Is Seidl's plan optimal for three electrons with a softened Coulomb repulsion?

On a continuous line, the unit cells from x = 0 to 7 have constant densities ρ = A 0.2, B 0.25, C 0.3, D 0.35, E 0.5, F 0.6, G 0.8. Pairs at distance d repel with w = 1/√(d² + 9). V is the least mean repulsion of any plan, a joint distribution of the 3 positions with density ρ.

Bounds on V are rounded outwards (lower ones down, upper ones up), and percentages come from the printed numbers. Numbers after “at least” are rounded down, and those after “within” up, as is the constant κ.

With ∫xρ = 13.2 and ∫x²ρ = 69.10, the mean d² of a pair is at most (69.10 − 174.24/3) ≈ 11.0, which would need a fixed centre of mass. As w is falling and convex in d², V ≥ 0.670.

The running totals of ρ are 0.2, 0.45, 0.75, 1.1, 1.6, 2.2, 3. Seidl's plan puts particles where they reach t, t + 1 and t + 2, for t uniform in (0, 1), moving linearly through
t | positions | repulsion, at the unrounded positions
0 | 0, 3.71, 5.67 | 0.645
0.1 | 0.5, 4, 5.83 | 0.665
0.2 | 1, 4.2, 6 | 0.685
0.45 | 2, 4.7, 6.31 | 0.732
0.6 | 2.5, 5, 6.5 | 0.754
0.75 | 3, 5.25, 6.69 | 0.778
1 | 3.71, 5.67, 7 | 0.809
Integrating over t gives V ≤ 0.7345908. The plan would be optimal if w were convex in d, but w is concave below d ≈ 2.12. The tangent at d = 3.82 stays under w down to 0, and using it on that stretch makes w convex and gives V ≥ 0.7151750. The two differ because neighbours come within 1.34.

A plan on cell centres becomes a continuous one, with the same distances, when all particles slide together across their cells. This one gives V ≤ 0.7370:
probability | cells | d | repulsion, rounded
0.2 | AEG | 4, 6, 2 | 0.2000 + 0.1491 + 0.2774 = 0.6265
0.05 | BEG | 3, 5, 2 | 0.2357 + 0.1715 + 0.2774 = 0.6846
0.2 | BFF | 4, 4, 0 | 0.2000 + 0.2000 + 0.3333 = 0.7333
0.1 | CEG | 2, 4, 2 | 0.2774 + 0.2000 + 0.2774 = 0.7548
0.2 | CFG | 3, 4, 1 | 0.2357 + 0.2000 + 0.3162 = 0.7519
0.1 | DDG | 0, 3, 3 | 0.3333 + 0.2357 + 0.2357 = 0.8047
0.15 | DEG | 1, 3, 2 | 0.3162 + 0.2357 + 0.2774 = 0.8293

For a lower bound, take any plan and round each coordinate up or down at random, independently and without bias, to a mesh of spacing h. That adds a variance of h²/6 on average, so if w″ ≤ κ the repulsion rises by at most κh²/6 for each pair, or κh²/2 in all. Here w″ peaks at d² = 13.5, and κ = 0.0075 suffices. Whatever the plan, each cell's weight goes equally to its ends, giving node occupations m. So for any potential u on the nodes, the rounded plan costs at least the mesh bound, Σmu + min(repulsion − Σu), minimized over all their configurations. For h = 1, with an optimal u rounded:
x = 0, 1, 2, 3, 4, 5, 6, 7: m = 0.1, 0.225, 0.275, 0.325, 0.425, 0.55, 0.7, 0.4; u = 0, 0.0581, 0.1223, 0.1937, 0.247, 0.2501, 0.2315, 0.1629
Rounded down, Σmu is 0.57939 and the minimum is 0.14783, with particles at 4, 4 and 7.

Finer meshes, with upper bounds from sliding plans across cells of side h (the best of which stands for V in gap/V), give
h | nodes | mesh bound | κh²/2, rounded up | V ≥ | V ≤ | gap/V | time
1 | 8 | 0.7272 | 0.0038 | 0.7234 | 0.7370 | 1.9% | 0.01 s
1/2 | 15 | 0.7301 | 0.0010 | 0.7291 | 0.7325 | 0.46% | <0.01 s
1/4 | 29 | 0.73097 | 0.00024 | 0.73073 | 0.73149 | 0.10% | 0.01 s
1/8 | 57 | 0.731131 | 0.000059 | 0.731072 | 0.731273 | 0.027% | 0.04 s
1/16 | 113 | 0.731178 | 0.000015 | 0.731163 | 0.731215 | 0.0071% | 0.2 s
1/32 | 225 | 0.7311920 | 0.0000037 | 0.7311883 | 0.7312015 | 0.0018% | 1 s

In the finest mesh plan, particles can coincide, and the centre of mass has variance 0.20, against 0.44 in Seidl's. A particle's mean distance to its nearest neighbour, by its cell, is (uncertified)
cell | A | B | C | D | E | F | G
Seidl's plan | 3.48 | 2.95 | 2.49 | 2.04 | 1.68 | 1.56 | 1.53
mesh plan | 3.80 | 3.56 | 2.74 | 0.74 | 1.68 | 0.64 | 1.91

The best of these bounds are 0.7311883 ≤ V ≤ 0.7312015, so Seidl's plan is too high by at least 0.46%. Changing the range in w = 1/√(d² + s), and taking the better of the mesh h = 1/16 and the bounds from Seidl's plan:
s | V ≥ | V ≤ | Seidl's plan | which is
1 | 1.1200 | 1.1201 | 1.1201 | optimal, as the tangent at d = 1.28 leaves w unchanged at all its distances
4 | 0.9045423 | 0.9046637 | 0.9050987 | too high by at least 0.048%
25 | 0.51365 | 0.51368 | 0.51797 | too high by at least 0.83%
81 | 0.31430 | 0.31431 | 0.31583 | too high by at least 0.48%